Casimir bounds for a Heisenberg magnet on a graph of seven sites and eleven bonds

Site i has spin sᵢ and spin vector Sᵢ (ħ = 1). Enclose the lowest eigenvalue E₀ of
  (a) H = −S₁·S₂ + 2S₁·S₃ − S₁·S₄ − S₂·S₄ + 2S₂·S₅ + 2S₃·S₅ + 2S₃·S₆ − S₄·S₆ − S₄·S₇ + 2S₅·S₇ − S₆·S₇, with all spins 1/2
  (b) H = S₁·S₂ + S₁·S₃ + S₁·S₄ + S₂·S₄ + S₂·S₅ + S₃·S₅ + S₃·S₆ + S₄·S₆ + S₄·S₇ + S₅·S₇ + S₆·S₇, with all spins 1/2

Bounds are rounded outwards (lower ones down, upper ones up). Percentages come from the rounded numbers as printed.

(a) Giving each term its own lowest eigenvalue, E₀ ≥ −9. Larger blocks can do better, and the addition of angular momenta solves some of them.

If the spins of two groups of sites add up to p ≥ q, the scalar product of their spin vectors is at least −q(p + 1). Allowing stars (a site with some of its neighbours), write H as the sum of the left sides in
  −S₁·S₂ ≥ −1/4
  −S₁·S₄ ≥ −1/4
  −S₂·S₄ ≥ −1/4
  −S₄·S₆ ≥ −1/4
  −S₄·S₇ ≥ −1/4
  −S₆·S₇ ≥ −1/4
  2S₃·(S₁ + S₆) ≥ −2·(1/2)·2 = −2
  2S₅·(S₂ + S₃ + S₇) ≥ −2·(1/2)·(5/2) = −5/2
So E₀ ≥ −6. Allowing fully connected groups gains nothing. Allowing bipartite blocks (two groups with every bond between them) gains nothing.

For an upper bound, take the state with
  S₁ + S₆ (spin 1) and S₃ coupled to spin 1/2 up, with scalar product −1 and ⟨S₁ᶻ⟩ = ⟨S₆ᶻ⟩ = 1/3, ⟨S₃ᶻ⟩ = −1/6
  S₅ and S₂ + S₇ (spin 1) coupled to spin 1/2 up, with scalar product −1 and ⟨S₂ᶻ⟩ = ⟨S₇ᶻ⟩ = 1/3, ⟨S₅ᶻ⟩ = −1/6
  S₄ᶻ = 1/2
In a group of sites at its largest spin p, Sᵢ acts as sᵢ/p times the group's spin, and an inner bond gives sᵢsⱼ. The moments follow from a rule: if spins p and q are coupled to total spin S with Sᶻ = S, the first has the mean z component [S(S+1) + p(p+1) − q(q+1)]/(2S + 2). A bond between separate factors of the state gives ⟨Sᵢᶻ⟩⟨Sⱼᶻ⟩. This gives ⟨H⟩ = −(1/3)·(1/3) + 2·(−1/2) − (1/3)·(1/2) − (1/3)·(1/2) + 2·(−1/2) + 2·(−1/6)·(−1/6) + 2·(−1/2) − (1/2)·(1/3) − (1/2)·(1/3) + 2·(−1/2) − (1/3)·(1/3) = −29/6 ≤ −4.8333.

Hence −6 ≤ E₀ ≤ −4.8333, a gap of 24% of the trial energy's depth below the spectrum's mean (at 0). Numerically (uncertified) E₀ ≈ −4.9565, so the lower bound has 89% of the slack.

(b) Term by term, E₀ ≥ −33/4.

Allowing stars, write H as the sum of the left sides in
  (1/2)S₁·(S₂ + S₃ + S₄) ≥ −(1/2)·(1/2)·(5/2) = −5/8
  (1/2)S₂·(S₁ + S₄ + S₅) ≥ −5/8
  (1/2)S₃·(S₁ + S₅ + S₆) ≥ −5/8
  (1/2)S₄·(S₁ + S₂ + S₆ + S₇) ≥ −(1/2)·(1/2)·3 = −3/4
  (1/2)S₅·(S₂ + S₃ + S₇) ≥ −5/8
  (1/2)S₆·(S₃ + S₄ + S₇) ≥ −5/8
  (1/2)S₇·(S₄ + S₅ + S₆) ≥ −5/8
The shared terms add up: 1/2 + 1/2 = 1 for S₁·S₂, S₁·S₃, S₁·S₄, S₂·S₄, S₂·S₅, S₃·S₅, S₃·S₆, S₄·S₆, S₄·S₇, S₅·S₇, S₆·S₇. So E₀ ≥ −9/2 = −4.5.

Over all pairs of a group with total spin S, Σ Sᵢ·Sⱼ = [S(S+1) − Σ sᵢ(sᵢ+1)]/2. Allowing fully connected groups, write H as the sum of the left sides in
  S₃·(S₁ + S₆) ≥ −(1/2)·2 = −1
  S₅·(S₂ + S₃ + S₇) ≥ −(1/2)·(5/2) = −5/4
  S₁·S₂ + S₁·S₄ + S₂·S₄ ≥ (3/4 − 3·(3/4))/2 = −3/4
  S₄·S₆ + S₄·S₇ + S₆·S₇ ≥ −3/4
So E₀ ≥ −15/4 = −3.75. Allowing bipartite blocks gains nothing.

For an upper bound, take 2a + 2b + 3c + d, where a = (1,2)(3,5)(6,7), b = (1,2)(3,6)(5,7), c = (1,3)(2,5)(6,7), d = (1,3)(4,7)(5,6) are products of singlets (↑↓ − ↓↑)/√2, with the free spin up. Between two of them, Sᵢ·Sⱼ is −3/4 or 3/4 times the overlap if their bonds link i to j in an odd or even number of steps, and otherwise 0. So
  ⟨a|H|a⟩ = (3/4)(−1 − 1 − 1) = −9/4
  ⟨a|b⟩ = 1/2, ⟨a|H|b⟩ = (3/8)(−1 − 1 − 1 − 1 − 1) = −15/8
  ⟨a|c⟩ = 1/2, ⟨a|H|c⟩ = (3/8)(−1 − 1 − 1 − 1 − 1) = −15/8
  ⟨a|d⟩ = −1/8, ⟨a|H|d⟩ = (−3/32)(−1 − 1 − 1 + 1 − 1 − 1 + 1 + 1 − 1 + 1 − 1) = 9/32
  ⟨b|H|b⟩ = (3/4)(−1 − 1 − 1) = −9/4
  ⟨b|c⟩ = 1/4, ⟨b|H|c⟩ = (3/16)(−1 − 1 − 1 − 1 − 1 − 1 − 1) = −21/16
  ⟨b|d⟩ = 1/8, ⟨b|H|d⟩ = (3/32)(−1 − 1 − 1 + 1 + 1 + 1 − 1 − 1 − 1 − 1 + 1) = −9/32
  ⟨c|H|c⟩ = (3/4)(−1 − 1 − 1) = −9/4
  ⟨c|d⟩ = −1/4, ⟨c|H|d⟩ = (−3/16)(−1 + 1 − 1 + 1 − 1 + 1 − 1) = 3/16
  ⟨d|H|d⟩ = (3/4)(−1 − 1) = −3/2
and ⟨H⟩ = [4·(−9/4) + 8·(−15/8) + 12·(−15/8) + 4·(9/32) + 4·(−9/4) + 12·(−21/16) + 4·(−9/32) + 9·(−9/4) + 6·(3/16) − 3/2]/[4 + 8·(1/2) + 12·(1/2) + 4·(−1/8) + 4 + 12·(1/4) + 4·(1/8) + 9 + 6·(−1/4) + 1] = −735/236 ≤ −3.1144.

Hence −3.75 ≤ E₀ ≤ −3.1144, a gap of 20% of the trial energy's depth below the spectrum's mean (at 0). Numerically E₀ ≈ −3.3153, so the lower bound has 68% of the slack.